Exactly solvable pieces for the spin-5/2 Heisenberg model on a three-coordinated trigonal net, J = (1, 2/3)

Spins 5/2 sit on an infinite three-coordinated trigonal net. Its 3D cell has six sites (A1 to A6), and A6(1,−1,0) is A6 shifted by (1,−1,0) cells. Each cell's nine bonds form two symmetry classes:
class 1, J₁ = 1: A1–A2, A3–A5, A4–A6 (making dimers)
class 2, J₂ = 2/3: A1–A3, A1–A6(1,−1,0), A2–A4, A2–A5(1,0,1), A3–A6(0,−1,0), A4–A5(0,0,1) (making chains)
H = Σ J Sᵢ·Sⱼ counts each bond once, with ħ = 1. Bound the ground-state energy per site, e.

Decimal bounds are rounded outwards (lower ones down, upper ones up). Gaps and percentages come from the printed numbers.

Let cₖ be the mean of ⟨S·S⟩ over class k. The classes have 1/2 and 1 bonds per site, so e = (1/2)c₁ + (2/3)c₂. An operator inequality on a small piece, averaged over its symmetry copies, constrains c₁ and c₂ in any state. Minimizing e under such constraints gives a lower bound. A piece's sites are numbered as listed, and a sum of spins shares its letter with its quantum number.

Single bonds allow −35/4 ≤ c₁, c₂ ≤ 25/4, so e ≥ −245/24, with the optimum c = (−35/4, −35/4).

Stars.
(a) On the two-arm star {A1, A2, A3}, K = S₂+S₃ and T = S₁+K give S₁·K = (1/2)T(T+1) − (1/2)K(K+1) − 35/8, with minimum −15 at (K, T) = (5, 5/2) (next −25/2 at (4, 3/2), then −23/2 at (5, 7/2)). Its bonds 1–2 (class 1) and 1–3 (class 2) give c₁ + c₂ ≥ −15, which the last optimum's −35/2 violates.
(b) On the three-arm star {A1, A2, A3, A6(1,−1,0)}, K = S₂+S₃+S₄ and T = S₁+K give S₁·K = (1/2)T(T+1) − (1/2)K(K+1) − 35/8, with minimum −85/4 at (K, T) = (15/2, 5) (next −75/4 at (13/2, 4), then −65/4 at (11/2, 3)). Its bonds 1–2 (class 1) and 1–3, 1–4 (class 2) give c₁ + 2c₂ ≥ −85/4, which the last optimum's −105/4 violates.
By (a) and (b), e = (1/3)(c₁ + c₂) + (1/6)(c₁ + 2c₂) ≥ −5 − 85/24 = −205/24, now at c = (−35/4, −25/4).

Trial states give upper bounds.
Put A2, A3 and A6 down and A1, A4 and A5 up, reversing with each step along the first, second or third axis. Then 3 of 3 and 6 of 6 bonds are antiparallel, so c = (−25/4, −25/4) and e ≤ −175/24 < −7.2916.
On each antiparallel bond, with i up and j down, now apply exp(−2iθ SˣᵢSʸⱼ), and write s = sin θ, u = cos θ. These gates commute, and a partner of spin S shortens a site's mean spin by u^(2S). Summing 2S over a site's partners gives m = 15. With g = uᵐ⁻¹, a gated bond's ⟨S·S⟩ is multiplied by gᵢgⱼ + s(gᵢ + gⱼ):
  c₁ = −(25/4)u²⁸ − (25/2)su¹⁴
  c₂ = −(25/4)u²⁸ − (25/2)su¹⁴
At s = 0.07, c ≈ (−6.6801, −6.6801) and e ≤ −7.7934.

Each row keeps the pieces above it, except in the last column. Gaps run from the exact fractions above to the −7.7934 of the gated state, relative to its magnitude.
pieces added | inequalities kept for these pieces (the strongest for each left side) | e ≥ | gap | e ≥ from these and single bonds
single bonds | 4 | −10.2084 | 31% | −10.2084
stars | 3 | −8.5417 | 9.6% | −8.5417
Of the inequalities kept in all rows together, one isn't printed above, as no bound in the table needs it.

So −8.5417 ≤ e ≤ −7.7934. The gated state leaves slack 1.6398 in (a) and 1.2097 in (b). Multiplied by 1/3 and 1/6, that is 73% and 27% of the gap of 0.7483. With e ≤ −7.7934, the inequalities above force c₁ ≤ −4.260; −8.495 ≤ c₂ ≤ −5.127.

Varying J₂ alone also uses:
  2c₂ ≥ −15, from equal weights on the two-arm star {A1, A3, A6(1,−1,0)}
The bound is then a broken line:
J₂ | optimal c | e ≥
0 to 1 | (−35/4, −25/4) | −35/8 − (25/4)J₂
1 to 2 | (−25/4, −15/2) | −25/8 − (15/2)J₂